Two unequal rooms joined by two doors

The hard box 0 < x < 9, 0 < y < 5 has a thin hard wall at x = 7, open for 0 < y < 1 and 3 < y < 4. Bound the lowest levels of the continuum −∇².

Bounds, including those on the lowest level's shift, are rounded outwards (lower ones down, upper ones up). Gaps, percentages and the shift come from the printed numbers.

Without the wall, the first levels are 106π²/2025 = 0.5166 and 181π²/2025 = 0.8822. With the doors shut, the first is 74π²/1225 = 0.5962047. At energy E, the mode sin qy with q = mπ/5 has κ = √(q² − E), and with unit value at the wall and zero at both ends, its slope drops there by D = κ(coth 7κ + coth 2κ).

Weinstein's method lowers the levels by relaxing ψ = 0 on the wall to the single condition ∫gψ dy = 0. Take g = 5 on (1, 1.25), 5 on (1.25, 2.75), 12 on (2.75, 3), 9 on (4, 4.25) and 2 on (4.25, 5), so that G = ∫g sin qy dy = [5 cos(q) + 7 cos(11q/4) − 12 cos(3q) + 9 cos(4q) − 7 cos(17q/4) − 2 cos(5q)]/q. At E = 0.592:

m | κ | D | G | G²/D ≤
1 | 0.44409i | −13.11 | 12.118 | −11.20
2 | 0.9935 | 2.025 | 1.005 | 0.50
3 | 1.7208 | 3.445 | −1.167 | 0.40
4 | 2.393 | 4.786 | −3.664 | 2.81
5 | 3.046 | 6.092 | 2.578 | 1.10
6 | 3.6906 | 7.381 | −3.844 | 2.01
7 | 4.3304 | 8.661 | −1.625 | 0.31
8 | 4.9673 | 9.935 | 3.951 | 1.58
9 | 5.602 | 11.20 | −1.347 | 0.17
11 | 6.869 | 13.74 | 1.818 | 0.25

The modes that the table skips have G = 0. The later terms add at most 1.87, for a total of at most −0.2. A negative total means that the constraint removes the one level below E, so λ₁ ≥ 0.592. From above, let ψ solve −∇²ψ = Eψ in each room. Across the doors it is piecewise linear, with 0 at the ends and 1 at 0.5 and 3 at 3.5. Its transform is F = [4 sin(q/2) − 2 sin(q) − 6 sin(3q) + 12 sin(7q/2) − 6 sin(4q)]/q². At E = 0.594:

m | κ | D | F | F²D ≤
1 | 0.446336i | −25.53 | 1.3568 | −46.99
2 | 0.9925 | 2.023 | −1.0959 | 2.43
3 | 1.720 | 3.444 | 0.806 | 2.24
4 | 2.3922 | 4.785 | 1.1877 | 6.75
5 | 3.0456 | 6.091 | −0.811 | 4.01
6 | 3.6903 | 7.381 | 1.000 | 7.39
7 | 4.330 | 8.660 | 0.570 | 2.82
8 | 4.967 | 9.934 | −0.649 | 4.19
9 | 5.602 | 11.20 | 0.668 | 5.00
11 | 6.868 | 13.74 | −0.447 | 2.75

The modes that the table skips have F = 0. The later terms add at most 3.60, for a total of at most −5.81. This has the sign of ∫|∇ψ|² − Eψ², so λ₁ ≤ 0.594. With several functions of each kind the sums become matrices, whose negative eigenvalues count the levels. The first row below starts afresh, with a constant g on each piece of wall and a single hat function in each door, and later rows subdivide these, most finely near the wall's tips.

functions g, ψ | λ₁ | λ₂ | λ₃ | λ₄ | λ₁'s gap/shift | time
2, 2 | 0.5903 to 0.5937 | 1.172 to 1.190 | 1.741 to 1.776 | 2.04 to 2.18 | 95% | 70 ms
9, 5 | 0.59223 to 0.59312 | 1.182 to 1.188 | 1.772 to 1.775 | 2.149 to 2.167 | 25% | 0.1 s
16, 12 | 0.59252 to 0.59275 | 1.184 to 1.186 | 1.773 to 1.774 | 2.155 to 2.161 | 6.5% | 0.1 s
33, 29 | 0.592624 to 0.592642 | 1.184 to 1.185 | 1.773 to 1.774 | 2.157 to 2.159 | 0.51% | 0.3 s

The shift of λ₁ from the shut room is 0.003562 to 0.003581, and the table divides by the first. That is 4.5% of what removing the wall would give, with 40% of it open.